Spectral gap of a quantum graph with ten vertices and 16 wires

The wires are AB, AF, AH, AI, BC, BD, CF, CI, DE, DG, EG, EH, FH, FI, GJ, HI of length 1. The Hamiltonian is −d²/dx², with ψ continuous and outgoing slopes that add up to zero at each vertex, so λ₁ = 0. Bound the gap λ₂. How far does it fall when a wire is cut at its midpoint?

Bounds are rounded outwards (lower ones down, upper ones up). Percentages and ratios come from the printed bounds.

Cutting GJ disconnects the graph, so rearrangement compares it only with an interval of the same length 16 (Nicaise): λ₂ ≥ π²/256 ≥ 0.0385.

From above, take ψ linear on each wire, with A = −3, B = −1, C = −4, D = 5, E = 5, F = −4, G = 9, H = −2, I = −4, J = 11.

wire | ℓ | ∫ψ′² | ∫ψ | ∫ψ²
AB | 1 | 4 | −2 | 13/3
AF | 1 | 1 | −7/2 | 37/3
AH | 1 | 1 | −5/2 | 19/3
AI | 1 | 1 | −7/2 | 37/3
BC | 1 | 9 | −5/2 | 7
BD | 1 | 36 | 2 | 7
CF | 1 | 0 | −4 | 16
CI | 1 | 0 | −4 | 16
DE | 1 | 0 | 5 | 25
DG | 1 | 16 | 7 | 151/3
EG | 1 | 16 | 7 | 151/3
EH | 1 | 49 | 3/2 | 19/3
FH | 1 | 4 | −3 | 28/3
FI | 1 | 0 | −4 | 16
GJ | 1 | 4 | 10 | 301/3
HI | 1 | 4 | −3 | 28/3
all | 16 | 145 | 1/2 | 1045/3

With its mean removed, λ₂ ≤ 145/(1045/3 − (1/2)²/16) = 27840/66877 ≤ 0.4163.

On all such functions, ∫ψ′² − 0.39∫ψ² has the diagonal (3.48, 2.61, 2.61, 2.61, 2.61, 3.48, 2.61, 3.48, 3.48, 0.87) and the off-diagonals −1.065 for ℓ = 1. Of its pivots 3.48, 2.28, 2.11, 2.00, 2.04, 2.28, 0.659, −1.60, 15.2, 0.063, one is negative, so these functions' gap exceeds 0.39. The rest of a general ψ vanishes at the vertices, adds its energy without a cross term, and costs at least π². By Cauchy–Schwarz, 1/λ₂ ≤ 1/0.39 + 1/π², so λ₂ ≥ 0.3751. Dividing the wires into equal elements, the same two arguments give:

length | nodes | lower | upper | width/upper | time
1 | 10 | 0.395 | 0.413 | 4.4% | 2 ms
1/2 | 26 | 0.3979 | 0.4020 | 1.0% | 2 ms
1/4 | 58 | 0.3984 | 0.3995 | 0.28% | 3 ms
1/8 | 122 | 0.39860 | 0.39886 | 0.065% | 9 ms

On a wire of length ℓ, a solution of energy k² is fixed by its end values, which allows an exact count. The number of levels below k² is Σ⌊kℓ/π⌋ plus the number of negative Gaussian pivots of the vertex matrix with diagonal Σ cot kℓ and off-diagonals −1/sin kℓ.

Here every kℓ is below π, so only the pivots count.

k | pivots, A to J | count
0.63138 | 5.47, 3.58, 3.30, 3.11, 3.18, 3.51, 0.875, −4.27, 17.9, 3.1×10⁻⁵ | 1
0.63139 | 5.47, 3.58, 3.30, 3.11, 3.18, 3.51, 0.875, −4.28, 17.9, −3.3×10⁻⁵ | 2

The count alone gives 0.398640 ≤ λ₂ ≤ 0.398654, and its lower bound is 10 times the first one.

A cut only removes a constraint, so it cannot raise λ₂. The same count is repeated for each wire that lies on a loop.

cut | trial ψ at its vertices | new λ₂ ≥ | new λ₂ ≤ | change of midpoint
EH | 5, −2 | 0.16458 | 0.16459 | −59%
BD | −1, 5 | 0.18779 | 0.18780 | −53%
DG | 5, 9 | 0.30384 | 0.30385 | −24%
EG | 5, 9 | 0.29159 | 0.29160 | −27%
BC | −1, −4 | 0.32968 | 0.32969 | −17%
AB | −3, −1 | 0.34299 | 0.34300 | −14%
FH | −4, −2 | 0.37478 | 0.37479 | −6.0%
HI | −2, −4 | 0.37478 | 0.37479 | −6.0%
AF | −3, −4 | 0.39577 | 0.39578 | −0.72%
AH | −3, −2 | 0.38798 | 0.38799 | −2.7%
AI | −3, −4 | 0.39577 | 0.39578 | −0.72%
CF | −4, −4 | 0.39733 | 0.39734 | −0.33%
CI | −4, −4 | 0.39733 | 0.39734 | −0.33%
DE | 5, 5 | 0.39733 | 0.39734 | −0.33%
FI | −4, −4 | 0.39864 | 0.39865 | unresolved

Among these, the largest fall is 59%, for EH.